The third electron miniband of an InAs/InP superlattice with eight layers in 33.5 nm

At zero in-plane momentum, an electron's envelope u(z) has H = −(d/dz) p (d/dz) + V, with p = (38.1/m) meV nm² for a relative mass m. These model layers repeat without end:

layer | material | d (nm) | V (meV) | m
1 | InP | 3 | 600 | 0.08
2 | InAs | 4 | 0 | 0.023
3 | InP | 3.5 | 600 | 0.08
4 | InAs | 6 | 0 | 0.023
5 | InP | 3 | 600 | 0.08
6 | InAs | 5 | 0 | 0.023
7 | InP | 3 | 600 | 0.08
8 | InAs | 6 | 0 | 0.023

Enclose miniband 3 for all Bloch vectors, in meV.

All bounds are rounded outwards (lower ones down, upper ones up). Widths, gaps and percentages come from the printed bounds.

A free (Neumann) cut lets u jump, so it can only lower the levels. A hard (Dirichlet) one forces u = 0, and can only raise them. Neither leaves any dependence on the Bloch vector. Cutting all eight interfaces leaves boxes with levels V + p(jπ/d)², from j = 0 if free and j = 1 if hard. Here p ≈ 476.3, 1656.5, 476.3, 1656.5, 476.3, 1656.5, 476.3, 1656.5 and pπ²/d² ≈ 522.3, 1022, 383.7, 454.1, 522.3, 654.0, 522.3, 454.1. Rounded outwards, the free levels start 0, 0, 0, 0 and the hard ones 455, 455, 654, 984.

Cutting through the middles of layers 1, 3, 5 and 7 leaves four wells.

between layers | lowest free levels ≥ | lowest hard levels ≤
1 and 3 | 174.877 | 201.424
3 and 5 | 115.681, 523.805 | 129.175, 623.865
5 and 7 | 138.447, 623.863 | 161.305, 808.587
7 and 1 | 114.149, 521.536 | 130.969, 633.956

Sorted, these put miniband 3 in [138.447, 161.305] and miniband 4 above 174.877, which proves a gap between them.

Each level is certified by a count. A layer's solution with end values u and w gives ⟨H − E⟩ = a(u² + w²) − 2buw, where q = √(|E − V|/p), a = pq cot qd and b = pq/sin qd (hyperbolic if E < V). Adding these forms gives an exact Schur complement, a cyclic matrix in which neighbouring interfaces couple by −b (the last by +b if u is antiperiodic). So the levels below E number Σ ⌊qd/π⌋, over layers with E > V, plus that matrix's negative pivots (Wittrick–Williams).

By Floquet theory the bottom of miniband 3 is the third periodic level. At E = 151.036, with p and q unrounded in the later columns:

layer | E − V | q | qd | a | b
1 | −448.964 | 0.9709 | 2.913 | 465.1430 | 50.3880
2 | 151.036 | 0.3020 | 1.208 | 189.9771 | 535.0567
3 | −448.964 | 0.9709 | 3.398 | 463.4406 | 30.9524
4 | 151.036 | 0.3020 | 1.812 | −122.8998 | 515.0716
5 | −448.964 | 0.9709 | 2.913 | 465.1430 | 50.3880
6 | 151.036 | 0.3020 | 1.510 | 30.5614 | 501.1271
7 | −448.964 | 0.9709 | 2.913 | 465.1430 | 50.3880
8 | 151.036 | 0.3020 | 1.812 | −122.8998 | 515.0716

From the interface before layer 1, the diagonal is 342.2432, 655.1201, 653.4177, 340.5408, 342.2432, 495.7044, 495.7044, 342.2432 and the corner entry −515.0716. These rounded entries have pivots 342, 648, 211, 336, −447, 501, −5.2, 0.58, of the same signs as the exact ones, so the count is 0 + 2 = 2 and the bottom is above 151.036.

The top of miniband 3 is the third antiperiodic level. At E = 151.112:

layer | E − V | q | qd | a | b
1 | −448.888 | 0.9708 | 2.913 | 465.1050 | 50.3962
2 | 151.112 | 0.3020 | 1.208 | 189.8509 | 535.1296
3 | −448.888 | 0.9708 | 3.398 | 463.4019 | 30.9587
4 | 151.112 | 0.3020 | 1.812 | −123.1725 | 515.2589
5 | −448.888 | 0.9708 | 2.913 | 465.1050 | 50.3962
6 | 151.112 | 0.3020 | 1.510 | 30.3784 | 501.2416
7 | −448.888 | 0.9708 | 2.913 | 465.1050 | 50.3962
8 | 151.112 | 0.3020 | 1.812 | −123.1725 | 515.2589

From the interface before layer 1, the diagonal is 341.9325, 654.9559, 653.2528, 340.2294, 341.9325, 495.4834, 495.4834, 341.9325 and the corner entry 515.2589. These rounded entries have pivots 342, 648, 211, 336, −449, 501, −5.9, −0.72, of the same signs as the exact ones, so the count is 0 + 3 = 3 and the top is below 151.112.

Bisecting on the same count gives the levels for each choice of cut:

cut at | bottom ≥ | top ≤ | excess over the last row's width | time
every interface | 0 | 654 | 8.8×10⁵% | –
every barrier | 138.447 | 161.305 | 3.1×10⁴% | 0.3 s
middle of layer 1 only | 150.958 | 151.297 | 356% | 51 ms on average
middle of layer 2 only | 151.0329 | 151.1156 | 11% | –
middle of layer 3 only | 150.989 | 151.199 | 182% | –
middle of layer 4 only | 122.2 | 188.0 | 8.8×10⁴% | –
middle of layer 5 only | 144.7 | 156.0 | 1.5×10⁴% | –
middle of layer 6 only | 151.0 | 188.3 | 5.0×10⁴% | –
middle of layer 7 only | 144.7 | 156.0 | 1.5×10⁴% | –
middle of layer 8 only | 122.2 | 187.5 | 8.8×10⁴% | –
no cut | 151.0367 | 151.1111 | – | 58 ms

The free cut in layer 5 loses about 6.3 at the bottom. Adding γu² just after it and subtracting γu² just before it changes nothing in the uncut crystal, but makes the bound 149.1309 at γ = 320, 151.0339 at γ = 640 and 131.4181 at γ = 1300 meV nm. These γ are chosen from the uncut crystal's edge state, as about half, once and twice its p(du/dz)/u ≈ 642 there.

With no cut, the bottom is also at most 151.0368 and the top at least 151.1110, so the width lies in [0.0742, 0.0744]. Miniband 2 ends in [122.1915, 122.1916], so the gap below lies in [28.8451, 28.8453]. Miniband 4 starts in [188.2255, 188.2256], so the gap above lies in [37.1144, 37.1146].